Testing the largest local energy for a cosh-type well in three-dimensional hyperbolic space

(a) A particle in three-dimensional hyperbolic space of curvature −1 has H = −∇² + V with V = (1/2) cosh⁴r + (1/4) cosh²r − sech⁴r (ħ²/2m = 1), where r is the distance from a fixed point. E₀ is its lowest energy. The ground state has no node, so work among radial states. Here ∇²ψ = ψ″ + 2ψ′ coth r, with weight sinh²r. Put y = sech²r ∈ (0, 1], so that y′ = −2y tanh r, tanh²r = 1 − y and V = 1/(2y²) + 1/(4y) − y². Let φ > 0 have −φ′/φ = W, where W = (3/y + 1/2) tanh r. Prove or refute the claim E₀ ≤ sup Hφ/φ.
(b) As in (a), with V = (1/2) cosh⁴r + 4 cosh²r − sech⁴r (which becomes 1/(2y²) + 4/y − y²) and W = (3/y + 3) tanh r.
(c) As in (a), with V = (1/2) cosh⁴r + 9 cosh²r − sech⁴r (which becomes 1/(2y²) + 9/y − y²) and W = (4/y + 1/2) tanh r.

Bounds are rounded outwards (lower ones down, upper ones up). Gaps and percentages come from the rounded numbers as printed.

(a) The local energy is U = Hφ/φ = V + div W − W², where div W = W′ + 2W coth r. Here
  div W = 12/y − 2 + y/2 and W² = 9/y² − 6/y − 11/4 − y/4
  U = −17/(2y²) + 73/(4y) + 3/4 + 3y/4 − y²
  y²(53/5 − U) = 17/2 − 73y/4 + 197y²/20 − 3y³/4 + y⁴ = (y − 5/6)²(641/60 + 11y/12 + y²) + (467/432)(1 − y) ≥ 0
so sup U ≤ 53/5 = 10.6. As W → ∞ as r → ∞, φ is normalizable and its energy is an average of U, and the claim is true.

The other half of Barta's inequality, E₀ ≥ inf U, holds for any other W too, and needs no decay. With W = (a/y + b + ky) tanh r, U = (1/2 − a²)/y² + (a² − 2ab + 4a + 1/4)/y + 2ab − 2ak − b² − a + 2b + (2ak + b² − 2bk + b)y + (2bk − k² + 3k − 1)y² + k²y³, and inf U is largest near a = 0.707, b = 1.98 and k = −0.365. For W = (7/(10y) + 79/40 − 7y/20) tanh r,
  div W = 14/(5y) + 13/4 + 79y/40 − 21y²/20 and W² = 49/(100y²) + 91/(40y) + 1033/1600 − 7669y/1600 + 301y²/200 − 49y³/400
  U = 1/(100y²) + 31/(40y) + 4167/1600 + 10829y/1600 − 711y²/200 + 49y³/400
  y²(U − 2679/400) = 1/100 + 31y/40 − 6549y²/1600 + 10829y³/1600 − 711y⁴/200 + 49y⁵/400 = (y − 1/2)²[(1 − y)[y(331/100 − 49y/400) + 1/200] + 29/1600] + (3/64)(y − 3/10)² ≥ 0
so E₀ ≥ 2679/400 > 6.69.

Upper bound. Take ψ = (1 − 3y/4)χ with χ = sech⁵r, so that ψ′/χ = (21y/4 − 5) tanh r. Averaging over the normalized χ², ⟨yⁿ⁺¹⟩/⟨yⁿ⟩ = 2(n + 4)/(2n + 11), so ⟨1/y²⟩ = 21/8, ⟨1/y⟩ = 3/2, ⟨y⟩ = 8/11, ⟨y²⟩ = 80/143, ⟨y³⟩ = 64/143 and ⟨y⁴⟩ = 896/2431. Then
  norm = ⟨1 − 3y/2 + 9y²/16⟩ = 1 − 12/11 + 45/143 = 32/143
  kinetic = ⟨25 − 155y/2 + 1281y²/16 − 441y³/16⟩ = 25 − 620/11 + 6405/143 − 1764/143 = 12/11
  potential = ⟨1/(2y²) − 1/(2y) − 3/32 + 9y/64 − y² + 3y³/2 − 9y⁴/16⟩ = 21/16 − 3/4 − 3/32 + 9/88 − 80/143 + 96/143 − 504/2431 = 36997/77792
and E₀ ≤ (12/11 + 36997/77792)/(32/143) < 7.01.

So 6.69 ≤ E₀ ≤ 7.01, a gap of 4.5% of the zero-point energy (7.06). Numerically (uncertified) E₀ ≈ 6.808. On the same scale the lower bound misses it by 1.7%, and the upper bounds 10.60 and 7.01 by 54% and 2.9%.

(b) Here
  div W = 12/y + 3 + 3y and W² = 9/y² + 9/y − 9 − 9y
  U = −17/(2y²) + 7/y + 12 + 12y − y²
  y²(43/2 − U) = 17/2 − 7y + 19y²/2 − 12y³ + y⁴ = (1 − y)[y²(11 − y) + 3y/2 + 17/2] ≥ 0
so sup U ≤ 43/2 = 21.5. As W → ∞ as r → ∞, φ is normalizable and its energy is an average of U, and the claim is true.

With W = (a/y + b + ky) tanh r, U = (1/2 − a²)/y² + (a² − 2ab + 4a + 4)/y + 2ab − 2ak − b² − a + 2b + (2ak + b² − 2bk + b)y + (2bk − k² + 3k − 1)y² + k²y³, and inf U is largest near a = 0.707, b = 3.33 and k = −0.858. For W = (7/(10y) + 67/20 − 7y/8) tanh r,
  div W = 14/(5y) + 6 + 67y/20 − 21y²/8 and W² = 49/(100y²) + 21/(5y) + 2123/400 − 793y/50 + 2121y²/320 − 49y³/64
  U = 1/(100y²) + 13/(5y) + 277/400 + 1921y/100 − 3281y²/320 + 49y³/64
  y²(U − 521/40) = 1/100 + 13y/5 − 4933y²/400 + 1921y³/100 − 3281y⁴/320 + 49y⁵/64 = (1 − y)[y(y − 2/3)²(1684/2175 − 49y/64) + (5577/725)y(y − 127/234)² + 1/100] ≥ 0
so E₀ ≥ 521/40 > 13.02.

Upper bound. The state ψ = (sech r)^a has ⟨yⁿ⁺¹⟩/⟨yⁿ⟩ = 2(a + n − 1)/(2a + 2n + 1), and kinetic energy 3a²/(2a + 1). So ⟨H⟩ = 3a²/(2a + 1) + (2a − 1)(2a − 3)/(8(a − 3)(a − 2)) + 2(2a − 1)/(a − 2) − 4a(a − 1)/((2a + 1)(2a + 3)), which has a minimum near a = 4.70, and a = 5 gives E₀ ≤ 75/11 + 21/16 + 6 − 80/143 = 31051/2288 < 13.58.

So 13.02 ≤ E₀ ≤ 13.58, a gap of 5.8% of the zero-point energy (9.69). Numerically (uncertified) E₀ ≈ 13.193. On the same scale the lower bound misses it by 1.8%, and the upper bounds 21.50 and 13.58 by 86% and 4.0%.

(c) Here
  div W = 16/y − 3 + y/2 and W² = 16/y² − 12/y − 15/4 − y/4
  U = −31/(2y²) + 37/y + 3/4 + 3y/4 − y²
  y²(23 − U) = 31/2 − 37y + 89y²/4 − 3y³/4 + y⁴ = y²(y − 3/8)² + (1369/62)(y − 31/37)² + 57y²/1984 ≥ 0
so sup U ≤ 23. As W → ∞ as r → ∞, φ is normalizable and its energy is an average of U, and the claim is true.

With W = (a + by + ky²) tanh r, U = 1/(2y²) + 9/y + 2a − a² + (a² − 2ab + a)y + (2ab − 2ak − b² + 3b − 2k − 1)y² + (2ak + b² − 2bk + 5k)y³ + (2bk − k²)y⁴ + k²y⁵, and inf U is largest near a = 8.48, b = −7.72 and k = 3.37. For W = (17/2 − 31y/4 + 17y²/5) tanh r,
  div W = 17 + 17y/2 − 601y²/20 + 17y³ and W² = 289/4 − 204y + 19969y²/80 − 2729y³/16 + 3213y⁴/50 − 289y⁵/25
  U = 1/(2y²) + 9/y − 221/4 + 425y/2 − 22453y²/80 + 3001y³/16 − 3213y⁴/50 + 289y⁵/25
  y²(U − 26397/1280) = 1/2 + 9y − 97117y²/1280 + 425y³/2 − 22453y⁴/80 + 3001y⁵/16 − 3213y⁶/50 + 289y⁷/25 = (y − 1/2)²[y(y − 17/20)²[(289/25)(y − 243/170)² + 27387/625] + (150407/50000)(y − 3/4)² + (30589/100000 − 6889y/31250)] + 13/25600 ≥ 0
so E₀ ≥ 26397/1280 > 20.62.

Upper bound. The state ψ = (sech r)^a has ⟨yⁿ⁺¹⟩/⟨yⁿ⟩ = 2(a + n − 1)/(2a + 2n + 1), and kinetic energy 3a²/(2a + 1). So ⟨H⟩ = 3a²/(2a + 1) + (2a − 1)(2a − 3)/(8(a − 3)(a − 2)) + 9(2a − 1)/(2(a − 2)) − 4a(a − 1)/((2a + 1)(2a + 3)), which has a minimum near a = 5.43, and a = 5 gives E₀ ≤ 75/11 + 21/16 + 27/2 − 80/143 = 48211/2288 < 21.08.

So 20.62 ≤ E₀ ≤ 21.08, a gap of 3.7% of the zero-point energy (12.3). Numerically (uncertified) E₀ ≈ 20.752. On the same scale the lower bound misses it by 1.1%, and the upper bounds 23.00 and 21.08 by 18% and 2.7%.